Two-electron density-matrix bounds for borylborane (H₂BBH₂), (8e, 10o)

The model geometry is D2d, with these bond lengths in Å: B1–B2 1.65; B1–H1, B1–H2, B2–H3, B2–H4 1.21. Angle: H1–B1–B2 122°. Dihedral: H1–B1–B2–H3 90°. H is the Coulomb Hamiltonian of 8 electrons in the 10 natural orbitals of a ¹A₁ CASSCF/cc-pVDZ solution, with 3 inner orbitals (3 a₁) kept full. This finite model is defined by its integrals in double precision, and its lower bounds say nothing about the continuum.

Orbitals (C2v labels; main atomic weights):
1 (b₁): σ(B1–H1, B1–H2); B1 2p 50%, H1/H2 1s 47%
2 (b₂): σ(B2–H3, B2–H4); B2 2p 50%, H3/H4 1s 47%
3 (a₁): σ(B–H); H 1s 48%, B 2s 29%
4 (a₁): σ(B–H); H 1s 53%, B 2p 24%
5 (a₁): σ*(B–B, B–H); H 1s 50%, B 2s 35%
6 (a₁): σ*(B–H); H 1s 45%, B 2s 35%
7 (b₁): σ*(B1–H1, B1–H2); H1/H2 1s 51%, B1 2p 41%
8 (b₂): σ*(B2–H3, B2–H4); H3/H4 1s 51%, B2 2p 41%
9 (b₁): B2 2p
10 (b₂): B1 2p

The determinant Φ with occupations |2222000000⟩ lies at −51.6361 hartree. E is H's lowest singlet eigenvalue, in millihartree (mEh) from there, and −E will be called the correlation energy. How closely does each positivity condition bound E, and what does it forbid?

Energy bounds are rounded outwards (lower ones down, upper ones up). The gaps and percentages that follow come from the printed numbers, and are rounded down where marked ≥.

⟨H⟩ is linear in the one- and two-electron density matrices (the moments), so its minimum under conditions that every state obeys is a lower bound, here certified in interval arithmetic. The minimizing moments are called the optimum. With annihilators a, occupations n = a†a and their total N, ⟨B†B⟩ ≥ 0 for any linear combination B of monomials aa (D), a†a† (Q) or a†a (G). For aaa (T1) or a†aa (T2), the three-electron terms cancel in ⟨B†B + BB†⟩ ≥ 0. The moments are spin-invariant, and obey the sum rules ⟨X(N − 8)⟩ = ⟨XS_z⟩ = 0 for X = 1 or a†a. So the 8 electrons form 10 singlet and 18 triplet pairs, and the 12 holes 21 and 45. The 755 distinct moments fill blocks of these sizes.
operators | A₁ | A₂ | B₁ | B₂
D, Q, spin 0 | 22 | 9 | 12 | 12
D, Q, spin 1 | 12 | 9 | 12 | 12
G, spin 0 | 34 | 18 | 24 | 24
G, spin 1 | 34 | 18 | 24 | 24
T1, spin 1/2 | 92 | 72 | 83 | 83
T1, spin 3/2 | 28 | 36 | 28 | 28
T2, spin 1/2 | 280 | 216 | 252 | 252
T2, spin 3/2 | 120 | 108 | 111 | 111

H couples Φ by V = 93 mEh to a function with occupations |0222002000⟩ that lies Δ = 1549 above it, so those two alone reach about Δ/2 − √(V² + Δ²/4) = −5.6. Full CI (3,588 ¹A₁ functions) gives a state Ψ with the leading weights |2222000000⟩ 0.959, |0222002000⟩ 0.0036, |2022000200⟩ 0.0036, |2211110000⟩ 0.0030, |1212101000⟩ 0.0021, |2112100100⟩ 0.0021 and occupations 1.980, 1.980, 1.978, 1.978, 0.018, 0.017, 0.017, 0.017, 0.007, 0.007. Ψ proves E ≤ −65.8416 and is numerically exact, so a lower bound's gap to that is its own slack. Among cheaper upper bounds, CISD (97 functions) gives −63.8, CISDT (473 functions) gives −63.93 and CISDTQ (1,435 functions) gives −65.817.

In the ladder, Pauli caps each spin orbital at one electron. An eigenvalue is the least value of a condition's mean square over B with coefficients of norm 1, and the last column has those below −10⁻⁵ of the next two conditions, at each optimum.
conditions | E ≥ | gap | gap over −E | seconds | eigenvalues
D | −3682 | 3616.1584 | 5492% | 0.4 | Q −3.0, G −12
D+Pauli | −2889 | 2823.1584 | 4288% | 0.3 | Q −1.0, G −5.9
DQ | −720 | 654.1584 | 994% | 0.4 | G −3.0, T1 −0.50
DG | −74.34 | 8.4984 | 13% | 0.7 | Q −0.014, T1 −0.016
DQG | −71.84 | 5.9984 | 9.1% | 0.8 | T1 −0.0044, T2 −0.0092
DQG+T1 | −68.80 | 2.9584 | 4.5% | 1.7 | T2 −0.0042
DQG+T2 | −65.9108 | 0.0692 | 0.11% | 8.8 | T1 −0.00002
DQG+T1+T2 | −65.8991 | 0.0575 | 0.087% | 9.8 | –

D alone lets orbital 3 [σ(B–H)] hold 3.94 electrons, and Pauli closes 22% of the D gap.

The D+Pauli optimum violates Q, for example on orbital 1 [σ(B1–H1, B1–H2)]. For B = a†₁↑a†₁↓, B†B = (1−n₁↑)(1−n₁↓) = 1 − n₁↑ − n₁↓ + n₁↑n₁↓ has the mean 0.006 in Ψ, but −0.954 in that optimum. In all, Q closes 77% of the D+Pauli gap. Imposing this inequality alone gives E ≥ −2625, or 12% of the gain from Q.

The DQ optimum violates G, for example on orbitals 1 [σ(B1–H1, B1–H2)] and 9 [B2 2p]. For B = a†₁↑a₉↓, B†B = (1−n₁↑)n₉↓ = n₉↓ − n₁↑n₉↓ has the rounded mean 0.000 in Ψ, but −1.370 in that optimum. In all, G closes 99.1% of the DQ gap. Imposing this inequality alone gives E ≥ −712, or 1.2% of the gain from G. All of G on these 2 orbitals gives E ≥ −708, or 1.9% of that gain.

The DG optimum violates Q, for example on orbitals 1 [σ(B1–H1, B1–H2)] and 7 [σ*(B1–H1, B1–H2)]. Take B₁ = a†₇↑a†₇↓ and B₂ = a†₁↑a†₁↓.
rounded mean of | Ψ | DG
B₁†B₁ = (1−n₇↑)(1−n₇↓) = 1 − n₇↑ − n₇↓ + n₇↑n₇↓ | 0.9875 | 0.9878
B₂†B₂ = (1−n₁↑)(1−n₁↓) = 1 − n₁↑ − n₁↓ + n₁↑n₁↓ | 0.0061 | 0.0030
B₁†B₂ = a₇↓a₇↑a†₁↑a†₁↓ = a†₁↑a†₁↓a₇↓a₇↑ | −0.0608 | −0.0749
In the last column the cross term's size exceeds the Cauchy–Schwarz limit √(0.9878×0.0030) = 0.0544. For B = B₁ + 10B₂, ⟨B†B⟩ = 0.9878 + 100×0.0030 − 20×0.0749 = −0.2102, against 0.3815 in Ψ. In all, Q closes 29% of the DG gap. Imposing this 2×2 block alone gives E ≥ −74.30, or 1.6% of the gain from Q. All of Q on these 2 orbitals gives E ≥ −74.29, or 2.0% of that gain.

The DQG optimum violates T1, for example on orbitals 1 [σ(B1–H1, B1–H2)], 7 [σ*(B1–H1, B1–H2)] and 9 [B2 2p]. Take B₁ = a₉↑a₇↓a₇↑ and B₂ = a₉↑a₁↓a₁↑ (braces are anticommutators).
rounded mean of | Ψ | DQG
{B₁†, B₁} = n₇↑n₇↓n₉↑ + (1−n₇↑)(1−n₇↓)(1−n₉↑) = 1 − n₇↑ − n₇↓ − n₉↑ + n₇↑n₇↓ + n₇↑n₉↑ + n₇↓n₉↑ | 0.9842 | 0.9864
{B₂†, B₂} = n₁↑n₁↓n₉↑ + (1−n₁↑)(1−n₁↓)(1−n₉↑) | 0.0094 | 0.0044
{B₁†, B₂} = [n₉↑ + (1−n₉↑)]a†₇↑a†₇↓a₁↓a₁↑ = a†₇↑a†₇↓a₁↓a₁↑ | −0.0608 | −0.0695
In the last column the cross term's size exceeds the Cauchy–Schwarz limit √(0.9864×0.0044) = 0.0659. For B = B₁ + 12B₂, ⟨B†B + BB†⟩ = 0.9864 + 144×0.0044 − 24×0.0695 = −0.0480, against 0.8786 in Ψ. In all, T1 closes 51% of the DQG gap. Imposing this 2×2 block alone gains next to nothing. All of T1 on these 3 orbitals gains next to nothing.

The DQG optimum violates T2, for example on orbitals 1 [σ(B1–H1, B1–H2)], 2 [σ(B2–H3, B2–H4)], 9 [B2 2p] and 10 [B1 2p]. Take B₁ = a†₁₀↓a₂↑a₁↓ and B₂ = a†₁₀↓a₁₀↑a₉↓.
rounded mean of | Ψ | DQG
{B₁†, B₁} = n₁↓n₂↑(1−n₁₀↓) + (1−n₁↓)(1−n₂↑)n₁₀↓ = n₁₀↓ + n₁↓n₂↑ − n₁↓n₁₀↓ − n₂↑n₁₀↓ | 0.9770 | 0.9835
{B₂†, B₂} = n₉↓n₁₀↑(1−n₁₀↓) + (1−n₉↓)(1−n₁₀↑)n₁₀↓ | 0.0003 | 0.0002
{B₁†, B₂} = [(1−n₁₀↓) + n₁₀↓]a†₁↓a†₂↑a₁₀↑a₉↓ = a†₁↓a†₂↑a₁₀↑a₉↓ | −0.0044 | −0.0341
In the last column the cross term's size exceeds the Cauchy–Schwarz limit √(0.9835×0.0002) = 0.0140. For B = B₁ + 19B₂, ⟨B†B + BB†⟩ = 0.9835 + 361×0.0002 − 38×0.0341 = −0.2401, against 0.9181 in Ψ. In all, T2 closes 99% of the DQG gap. Imposing this 2×2 block alone gives E ≥ −71.75, or 1.5% of the gain from T2. All of T2 on these 4 orbitals gives E ≥ −71.59, or 4.2% of that gain.

The DQG+T1 optimum violates T2, for example on orbitals 1 [σ(B1–H1, B1–H2)] and 9 [B2 2p]. For B = a†₉↓a₉↑a₁↑, {B†, B} = n₁↑n₉↑(1−n₉↓) + (1−n₁↑)(1−n₉↑)n₉↓ = n₉↓ + n₁↑n₉↑ − n₁↑n₉↓ − n₉↑n₉↓ has the mean 0.0002 in Ψ, but −0.0006 in that optimum. In all, T2 closes 98% of the DQG+T1 gap. Imposing this inequality alone gives E ≥ −68.75, or 1.7% of the gain from T2. All of T2 on these 2 orbitals gives E ≥ −68.75, or 1.7% of that gain.

The optima's moments, here and above, are uncertified. In this selection, n with no arrow counts both spins, and S is an orbital's spin.
rounded mean of | Ψ | DQG+T1+T2 | DQG+T1 | DQG | DQ
n₁, n₂ | 1.980 | 1.980 | 1.978 | 1.974 | 0.986
n₃ | 1.978 | 1.978 | 1.978 | 1.978 | 1.000
n₄ | 1.978 | 1.978 | 1.977 | 1.977 | 1.000
n₅ | 0.018 | 0.018 | 0.019 | 0.020 | 1.000
n₆ | 0.017 | 0.017 | 0.018 | 0.019 | 1.000
n₇, n₈ | 0.017 | 0.017 | 0.018 | 0.019 | 0.064
n₉, n₁₀ | 0.007 | 0.007 | 0.009 | 0.010 | 0.950
a†₇↑a†₇↓a₁↓a₁↑ | −0.061 | −0.061 | −0.068 | −0.069 | −0.013
a†₆↑a†₆↓a₄↓a₄↑ | −0.030 | −0.030 | −0.037 | −0.041 | −1.249
a†₉↑a†₉↓a₃↓a₃↑ | −0.028 | −0.028 | −0.035 | −0.038 | −0.151
S₃·S₄ | −0.005 | −0.005 | −0.004 | −0.003 | 1.125

So −65.8991 ≤ E ≤ −65.8416. CISD provably holds at least 63.8/71.84 ≥ 88.8% of the correlation energy by DQG, and 63.8/65.8991 ≥ 96.8% by DQG+T1+T2.